Extended Bose–Hubbard model on the four-dimensional hypercubic lattice at filling 1/2

Each site of the infinite four-dimensional hypercubic lattice holds any number of bosons, n = b†b. A site has 8 neighbours.
H = −Σ_⟨ij⟩ K_ij + 3 Σ_⟨ij⟩ n_i n_j + Σ u_i, with K_ij = b_i†b_j + h.c. and u = 30n(n − 1).
Bound e, the lowest energy per site at mean density ⟨n⟩ = 1/2.

Bounds and percentage ranges are rounded outwards (lower ends down, upper ends up). Gaps and other percentages come from the printed numbers.

Anderson's bound writes H as a sum of overlapping cluster Hamiltonians h, each at least its lowest level. Single bonds need no chemical potential here. Each h conserves N = Σ n, so small N can be diagonalized (levels at or near the minimum are rounded down, to certified floors). For the tail of large N, h is bounded by a sum of one-site floors, since ±K_ij ≤ n_i + n_j, and n_i n_j ≥ 0.
A bond has h = −K₁₂ + 3n₁n₂ + (1/8)(u₁ + u₂). On |1, 1⟩, |2, 0⟩ (symmetrized) it is [3, −2; −2, 15/2]. For N = 0…2 the lowest levels are 0, −1.0001, 2.24. For whole n the floor is 3.75n² − 4.75n ≥ 5n − 6 on each end, so h ≥ 5N − 12, which is at least 3 from N = 3 on. So e ≥ 4 × (−1.0001) ≥ −4.001.

Trial states bound e from above. The best Gutzwiller product of one-site states that was found has n = 0 on 1 of 2 sites, and n = 1 on 1 of 2 sites. On-site energy 0, neighbours' interaction 0 and hopping 0 give, allowing 0.001 for rounding errors, e ≤ 0.001. Products of clusters of 2 sites, holding 1/8 of the bonds, give −0.023. Those of 4 sites, holding 1/4 of the bonds, give −0.047.

In the table, a cluster's bonds first have equal weights within a class, each with its share of its ends. Then each u, n, K_ij and n_i n_j gets its own weight. The chemical potential is optimized for every entry. Sectors up to the listed N are certified one by one, on symmetric states, which hold the lowest level by Perron–Frobenius. A star is all the bonds at one site. Gaps from the reweighted bounds to −0.047 are relative to T = 0.0962, the size of the hopping energy in the cluster product.
clusters | sites | N ≤ | states in the largest sector | e ≥ (equal) | e ≥ (reweighted) | gap | seconds
bonds | 2 | 24 | 13 | −4.001 | −4.001 | 4110% | 0.1
4-rings | 4 | 6 | 16 | −1.835 | −1.835 | 1859% | 0.05
stars | 9 | 16 | 795 | −0.394 | −0.388 | 354% | 1

Once averaged over the lattice's symmetries, a state has the same ⟨n⟩, ⟨u⟩ and ⟨K⟩ throughout each class, and reweighting exploits that. The optimum of the equally weighted stars has these uncertified averages:
part | averages | its best share of the class's u or K
α: 1 site of degree 8 | ⟨n⟩ = 0.50, ⟨u⟩ = 0.012 | 0.26
β: 8 sites of degree 1 | ⟨n⟩ = 0.50, ⟨u⟩ = 0.070 | 0.74
8 bonds α–β | ⟨K⟩ = 0.20 | 1.00
After reweighting, ⟨u⟩ = 0.031 on sites and ⟨K⟩ = 0.20 on bonds. Leaving the weights of n or of u unoptimized gives −0.388 or −0.394. With all weights free, also making equivalent sites agree on every P(n) up to n = 4 adds nothing visible. At the reweighted optimum (−0.388) the 9-site cluster has N = 1 and 8 with weights 0.50 and 0.50 (other N have weight under 0.01), and P(n) ≈ 0.501, 0.499, <0.001, … on a site of degree 8, against 0.500, 0.500, <0.001, … in the cluster product. Thus −0.388 ≤ e ≤ −0.047, and the Gutzwiller bound is too high by 49% to 405% of T.

With the hopping scaled by s, using reweighted stars:
s | e ≥ | Gutzwiller e ≤ | its largest |⟨b⟩|
1/4 | −0.024 | 0.001 | 0
1/2 | −0.096 | 0.001 | 0
3/4 | −0.217 | 0.001 | 0
5/4 | −0.688 | 0.001 | 0.06
3/2 | −1.438 | −0.624 | 0.59
2 | −3.016 | −2.091 | 0.62
As e is concave in s, the true hopping energy at s = 1 is at least (−0.688 + 0.047)/0.25 = −2.564 and at most (−0.047 + 0.024)/0.75 < −0.030.